A donor in an oblate valley and a parabolic well

The masses along x, y and z are 1, 1 and 0.5. In effective atomic units H = ½p_x² + ½p_y² + p_z² + 0.01z² − 1/r. Enclose E, the lowest level with L_z = m = 2 and even parity under z → −z, in the 3D continuum.

Bounds are rounded outwards (lower ones down, upper ones up). Gaps and percentages come from the printed numbers.

Without the attraction the spectrum starts at E₀ = 0.1, the zero-point energy of the well.

Lowering every inverse mass to 1 and dropping the harmonic term leaves a Coulomb level with n = 3, so E ≥ −1/(2·1·3²) ≥ −0.05556. From above, the trial function r² e^(−λr) with nℓ = 3d has ⟨H⟩ = (4/7)λ² − (1/3)λ + 0.02/λ², and λ = 0.53 gives E ≤ 0.05505.

To prove E ≥ ε, show that H − ε has no negative eigenvalue. For a share t of the kinetic energy, write H − ε = [t(p² + λ²)/2 − 1/r] + W. The bracket is diagonal in the Sturmians, which are Coulomb functions with the common exponent λ and ⟨1/r⟩ = 1. Its entries are tλn − 1, with n = radial nodes + ℓ + 1, so only the first few are negative. W is a sum of squares ‖Xψ‖². Projecting each Xψ on a few Sturmians can only lower it, and leaves a finite matrix (Bazley–Fox).

Take t = 1, λ = 0.29 and ε = 0.00794, so that W = 0.5|p_z − 0.1iz|² + 0.005z² + 0.00001 in this sector, where |X|² means X†X. Drop the last term, which is positive. Let c₁ to c₈ be ψ's coefficients on (nℓ) = 3d, 4d, 5d, 5g, 6d, 6g, 7d, 7g. The bracket is nonnegative on all others, and on these it gives
  −0.13c₁² + 0.16c₂² + 0.45c₃² + 0.45c₄² + 0.74c₅² + 0.74c₆² + 1.03c₇² + 1.03c₈².
Projected on n ≤ 5, the term in |p_z − 0.1iz|² adds
  0.7732(c₁ − 1.650c₂ + 1.097c₃ + 2.902c₄ − 0.3103c₅ − 1.077c₆ + 0.02980c₇ + 0.1042c₈)²
  + 0.9606(c₂ − 2.126c₃ − 1.080c₄ + 1.427c₅ + 3.237c₆ − 0.3013c₇ − 1.053c₈)².
The term in z² adds
  1.230(c₁ − (√6/2)c₂ + (√21/7)c₃ + (5√7/7)c₄ − (√14/28)c₅ − (√70/14)c₆)²
  + 1.845(c₂ − (3√14/7)c₃ − (10√42/63)c₄ + (3√21/14)c₅ + 2.114c₆ − (√21/21)c₇ − (√2310/63)c₈)².
The sum has the diagonal 1.87, 6.92, 11.0, 14.4, 4.57, 20.4, 1.21, 3.18. Eliminating c₈ down to c₁ gives the pivots 3.18, 1.09, 7.43, 0.898, 7.79, 0.702, 0.334, 0.035. With no negative pivots, E ≥ 0.00794.

Now every square is projected on n ≤ N + 1 and ℓ ≤ max ℓ + 1. The upper bound is Rayleigh–Ritz's on n ≤ N, with its own λ, and both are checked in interval arithmetic.
N | max ℓ | functions | λ | t | lower | upper | gap/binding | seconds, given λ
3 | 2 | 1 | 0.5 | 0.43 | 0.0228 | 0.056 | 0.47 | 0.02
4 | 3 | 2 | 0.6 | 0.33 | 0.0237 | 0.051 | 0.39 | 0.03
5 | 4 | 4 | 0.55 | 0.35 | 0.0280 | 0.0354 | 0.10 | 0.04
7 | 6 | 9 | 0.55 | 0.35 | 0.02900 | 0.0313 | 0.033 | 0.03
9 | 8 | 16 | 0.8 | 0.19 | 0.029213 | 0.02991 | 0.0099 | 0.03
12 | 11 | 30 | 0.8 | 0.19 | 0.029285 | 0.02940 | 0.0016 | 0.04
16 | 15 | 56 | 0.8 | 0.19 | 0.02929401 | 0.0293026 | 1.2e-4 | 0.06
22 | 19 | 108 | 1 | 0.12 | 0.029294531 | 0.02929518 | 9.2e-6 | 0.04
30 | 23 | 198 | 1.2 | 0.091 | 0.029294559 | 0.029294613 | 7.6e-7 | 0.09
The binding energy obeys 0.070705387 ≤ E₀ − E ≤ 0.070705441, and relative gaps use its lower end. The earlier lower bounds fall short of the best upper one by 120% (heaviest mass) and 30% (the worked projection).

At N = 16 and ε = 0.02929401, W = 0.405(p_x² + p_y²) + 0.905|p_z − 0.1iz|² + 0.00095z² + 0.00040599. Without the term in p_x² + p_y², the bound is −0.14; without |p_z − 0.1iz|², the bound is 0.0277; without z², the bound is 0.0246.

Keeping only the lowest angular momenta, at N = 16 and the same λ, with t searched afresh:
max ℓ | its weight in ψ at N = 30 (uncertified) | lower | upper
2 | 0.8963 | 0.0255 | 0.050
4 | 0.0867 | 0.02854 | 0.0343
6 | 0.0139 | 0.02913 | 0.0307
8 | 0.0025 | 0.029258 | 0.02968
10 | 5.0e-4 | 0.029285 | 0.02940

The best Ritz function's moments (uncertified), with the first trial's in brackets, are ⟨1/r⟩ ≈ 0.131 (0.177), ⟨x² + y²⟩ ≈ 84.7 (42.7), ⟨z²⟩ ≈ 4.73 (7.12), ⟨p_x² + p_y²⟩ ≈ 0.120 (0.241) and ⟨p_z²⟩ ≈ 0.0530 (0.0401).

Other levels, bounded the same way:
sector | level | lower | upper | level − E ≥ | ≤
m = 0, even in z | 1 | −0.370665 | −0.370659 | −0.399960 | −0.399953
m = 1, even in z | 1 | −0.050453 | −0.050450 | −0.079748 | −0.079744

Varying the coefficient of z²:
coefficient of z² | E₀ | binding at least | at most
0.0016 | 0.04 | 0.065276 | 0.065277
0.0064 | 0.08 | 0.069479 | 0.069480
0.01 | 0.1 | 0.070705 | 0.070706
0.0256 | 0.16 | 0.073012 | 0.073013